24 strictly correlated electrons in a Gaussian cloud with a power-law core

In continuous three-dimensional space, 24 electrons have a density ρ that is the sum of a part ∝ (1 + r²/4)⁻⁵, holding 6, and a part ∝ exp(−r²/25), holding 18. Pairs at distance d repel with w = exp(−d/2)/d. V is the least mean repulsion of any plan, a joint distribution of the 24 positions with density ρ.

Bounds on V are rounded outwards (lower ones down, upper ones up), and percentages come from the printed numbers unless stated otherwise.

A first bound uses only ∫r²ρ = 6·2.4 + 18·37.5 = 689.4. As Σ_{i<j} d² = 24Σ|r_i|² − |Σr_i|², the mean d² of the 276 pairs is at most (2/23)·689.4 ≈ 59.9, and since w is falling and convex in d², V is at least 276 times w at that d²: V ≥ 0.74.

Upper bounds. The mean number N(r) within r is 1, 2, … at r = 0.691, 0.945, 1.18, 1.42, 1.71, 2.07, 2.49, 2.93, 3.34, 3.73, 4.09, 4.44, 4.77, 5.11, 5.44, 5.78, 6.14, 6.52, 6.94, 7.41, 7.96, 8.67, 9.73. Cut ρ into 2400 thin shells of equal weight, deal them into 100 equally likely configurations, optimize each one's angles and rotate it at random. Placing electrons at N(r) = t, 1 + t, 2 + t, … for 0 < t < 1 gives V ≤ 7.6162, the zigzag t, 2 − t, 2 + t, 4 − t, 4 + t, … gives 7.5608, and annealing the deal gives 7.5485 (48 s).

Lower bounds. Suppose w ≥ g = u(r) + u(r′) + Σ_{l≤L} K_l(r, r′) P_l(cos θ) at all radii and mutual angles θ, where each kernel K_l is positive semidefinite. Summed over all pairs and self-pairs, its term is a sum of squared multipole moments, which average at least those of ρ (zero for l > 0). So V ≥ 23∫ρu + ½∬ρρK₀ − ½Σ∫ρK_l(r, r). A semidefinite program finds g in 22 radial splines, and interval arithmetic checks it everywhere, lowering it slightly where needed. Gaps to the best plan are relative to its repulsion:
L | unknowns | V ≥ | gap | time | g at r = r′ = 4.4
0 | 253 | 3.8203 | 49% | 6 s | 0.00140
1 | 506 | 6.5865 | 13% | 15 s | 0.00702 + 0.01146 cos θ
2 | 759 | 7.2228 | 4.3% | 21 s | 0.01158 + 0.02051 cos θ + 0.01033 P₂
3 | 1012 | 7.4738 | 0.99% | 25 s | 0.01585 + 0.02851 cos θ + 0.01955 P₂ + 0.00819 P₃
4 | 1265 | 7.5184 | 0.40% | 29 s | 0.01824 + 0.03355 cos θ + 0.02607 P₂ + 0.01322 P₃ + 0.00385 P₄
6 | 1771 | 7.5255 | 0.30% | 48 s | 0.01899 + 0.03514 cos θ + 0.02827 P₂ + 0.01528 P₃ + 0.00552 P₄ + 0.00101 P₅ + 0.00004 P₆
8 | 2277 | 7.5263 | 0.29% | 73 s | 0.01895 + 0.03497 cos θ + 0.02809 P₂ + 0.01513 P₃ + 0.00542 P₄ + 0.00100 P₅ + 0.00005 P₆ + 0.00014 P₇ + 0.00012 P₈

So 7.5263 ≤ V ≤ 7.5485. What follows is uncertified. In the best plan, multipole fluctuations account for 2% of the unrounded gap (l = 0), 6% (l = 1), 5% (l = 2), 6% (l = 3), 7% (l = 4), 5% (l = 5), 4% (l = 6) and 3% (l = 7). The rest is any other l, w − g on the plan's pairs, and discretization.

The bound's derivative approximates the Kantorovich potential v = δV/δρ; a trap −v would balance the repulsion. The last three columns are averages over the best plan, for an electron at r and for the count within r:
r | N(r) | ρ | v − v(12) | outward force | distance to nearest neighbour | count's variance
0.38 | 0.21 | 0.84 | 2.86 | 0.75 | 1.2 | 0.2
0.56 | 0.59 | 0.69 | 2.70 | 0.98 | 1.2 | 0.2
1.2 | 3.10 | 0.23 | 1.99 | 1.1 | 1.4 | 0.7
1.9 | 5.55 | 0.061 | 1.33 | 0.77 | 1.7 | 0.8
3 | 8.17 | 0.021 | 0.723 | 0.40 | 2.5 | 1.1
4 | 10.74 | 0.014 | 0.426 | 0.22 | 3.2 | 0.5
4.9 | 13.38 | 0.010 | 0.270 | 0.14 | 4.1 | 1.2
5.7 | 15.76 | 0.0071 | 0.180 | 0.092 | 4.2 | 0.9
6.7 | 18.43 | 0.0043 | 0.107 | 0.057 | 4.9 | 1.0
7.9 | 20.90 | 0.0021 | 0.0557 | 0.032 | 5.3 | 0.6
10 | 23.17 | 0.00047 | 0.0143 | 0.012 | 6.6 | 0.7
12 | 23.83 | 8.2×10⁻⁵ | 0 | 0.0042 | 8.0 | 0.1

How closely the rounded series for g follow w at r = r′ = 4.4:
θ | w | L = 1 | L = 2 | L = 4 | L = 8
15° | 0.49023 | 0.01809 | 0.04068 | 0.08736 | 0.09449
30° | 0.14059 | 0.01694 | 0.03580 | 0.06797 | 0.07149
45° | 0.05513 | 0.01512 | 0.02867 | 0.04458 | 0.04549
60° | 0.02518 | 0.01275 | 0.02054 | 0.02486 | 0.02487
75° | 0.01282 | 0.00999 | 0.01276 | 0.01250 | 0.01262
90° | 0.00716 | 0.00702 | 0.00642 | 0.00665 | 0.00695
105° | 0.00437 | 0.00405 | 0.00214 | 0.00425 | 0.00435
120° | 0.00290 | 0.00129 | 0.00003 | 0.00288 | 0.00289
150° | 0.00168 | −0.00290 | 0.00027 | 0.00128 | 0.00166
180° | 0.00140 | −0.00444 | 0.00140 | 0.00139 | 0.00139

Each program's dual is a relaxed pair distribution. In any plan 24 + 2⟨Σ_{i<j} P_l(cos θ)⟩ is a mean square, but these distributions need to keep it nonnegative only for l ≤ L:
l | L = 1 | L = 2 | L = 4 | L = 8 | plan
1 | 1.4 | 1.2 | 0.4 | 0.6 | 0.7
2 | −244 | 1.8 | 1.8 | 1.3 | 1.9
3 | 56 | −237 | 2.6 | 2.9 | 2.8
4 | 217 | 201 | 17 | 14 | 15
5 | −15 | 6 | −64 | 9 | 5
6 | −125 | 175 | 124 | 67 | 83